Band bottom of a base-centred orthorhombic array of quantum dots with space group Cmcm

A particle in the infinite continuum has H = −∇²/(4π²) + V. The cell is spanned by perpendicular vectors of lengths 1, 0.8 and 1.25, with the extra translation (1/2, 1/2, 0). With centres in fractional coordinates, V = −0.8 in balls of radius 0.29 centred at (0, 0.35, 1/4) and (0, 0.65, 3/4); and V = 0 elsewhere. Bound its least energy E₀.

Bounds are rounded outwards (lower ones down, upper ones up), and each term in a sum's upper bound is rounded up. Percentage widths come from the printed numbers.

The balls fill f = 4×(4π/3)×0.29³ ≈ 0.4086416 of the cell. So ⟨V⟩ ≈ −0.326913, its variance is σ² ≈ 0.15466, and −0.8 ≤ E₀ ≤ −0.3269. Wave vectors are listed in the reciprocal basis, so exp(2πi G·r) is periodic for integers G = (h, j, l) with h + j even, and |G|² = h² + 1.5625j² + 0.64l². The ground state is periodic, and every wave but the constant has kinetic energy t = |G|² ≥ 0.64. Temple's bound is ⟨V⟩ − σ²/(0.64 − 0.8 − ⟨V⟩) ≥ −1.254, no better than min V. Capping all those t at 0.64 lowers H to 0.64 + V minus 0.64 times the projector on the constant. So E is a lower bound if 0.64 + V − E is positive, with harmonic mean at least 0.64. At E = −0.5444 that mean is 1/(0.4086416/0.3844 + 0.5913584/1.1844) ≈ 0.64006.

The Fourier coefficients are V(G) = V f F S, where F = 3(sin x − x cos x)/x³ at x = 2π|G| × radius, and S is the mean of exp(−2πi G·r) over the centres. Let w sum |V(G)|² over a set of equivalent G, so that by Parseval the w total σ². Among the first shells, it vanishes for (0, 0, 1), (2, 0, 1) and (0, 0, 3). Off the constant, H ≥ t − 0.8, so by the Schur complement any E below −0.16 with Σ w/(t − 0.8 − E) ≤ ⟨V⟩ − E is a lower bound. Try E = −0.3766, with F and w calculated from unrounded values:

G | count | t | x | F | S | w | w/(t − 0.4234) ≤
(0, 0, 2) | 2 | 2.56 | 2.92 | 0.371 | −1 | 0.02944 | 0.01378
(1, 1, 0) | 4 | 2.5625 | 2.92 | 0.371 | −0.588 | 0.02029 | 0.00949
(1, 1, 1) | 8 | 3.2025 | 3.26 | 0.270 | −0.809 | 0.04075 | 0.01467
(2, 0, 0) | 2 | 4 | 3.64 | 0.168 | 1 | 0.00604 | 0.00169
(1, 1, 2) | 8 | 5.1225 | 4.12 | 0.062 | 0.588 | 0.00115 | 0.00025

The remaining 0.0570, or 37% of σ², has t ≥ 6.25 and adds at most 0.00979. The total, 0.04967, is under ⟨V⟩ − E ≥ 0.04968, so E₀ ≥ −0.3766, which beats −0.5444.

In real space, cut out a ball of radius 0.32 around each dot, with a free (Neumann) wall, which can only lower the energy. These don't overlap, and H ≥ 0 between them. At E = −0.6035 the radial solution sin(qr)/r has q ≈ 2.785, no node, and u′/u ≈ −0.78 at r = 0.29. The outer solution, with decay rate 4.881 and no slope at the wall, has the lower value −0.79 there. Joined, they make a positive u with Hu ≥ Eu, so E₀ ≥ −0.6035, which is no better than −0.3766.

Now keep all waves below t = Λ, and write [g] for a function's matrix in them. Schur's bound subtracts ([V²] − [V]²)/(Λ − 0.8 − E) from [V]. Capping the kinetic energy at Λ replaces [V] by [1/(Λ + V − E)]⁻¹ − Λ + E, since a positive g is at least [1/g]⁻¹. Either way, E is a lower bound if t plus that matrix has no eigenvalue below E.

waves | Λ | Ritz (upper) | Schur | capped | width/(⟨V⟩ − E₀) | time
1 | 0.640 | −0.32 | −0.65 | −0.55 | 606% | 4 ms
17 | 4 | −0.360 | −0.379 | −0.377 | 45% | 5 ms
43 | 8.32 | −0.3624 | −0.3694 | −0.3691 | 18% | 7 ms
157 | 17.6 | −0.3643 | −0.3663 | −0.3663 | 5.3% | 38 ms
399 | 33.3 | −0.36477 | −0.36547 | −0.36546 | 1.8% | 0.3 s
979 | 61.6 | −0.36489 | −0.36518 | −0.36518 | 0.76% | 2.6 s

So −0.36518 ≤ E₀ ≤ −0.36489. The table's percentages take ⟨V⟩ − E₀ as 0.037977. From 157 waves on, the width falls about as Λ^−1.5. The Ritz state has kinetic energy 0.039, and 50% of its weight in the balls, which fill 41%.

Second-order perturbation theory has Σw/t ≈ 0.01150 + 0.00792 + 0.01272 + 0.00151 + 0.00022, plus at most 0.00912. Its energy, in [−0.3700, −0.3607], isn't placed on either side of E₀ by these bounds.

At other strengths:

V scaled by | ⟨V⟩ | capped, one wave | E₀ from 399 waves
−1 | 0.3269 | 0.1639 | [0.29173, 0.29241]
0.25 | −0.0817 | −0.0974 | [−0.08408, −0.08403]
1 | −0.3269 | −0.5444 | [−0.36546, −0.36477]
4 | −1.3077 | −2.8534 | [−1.9134, −1.9048]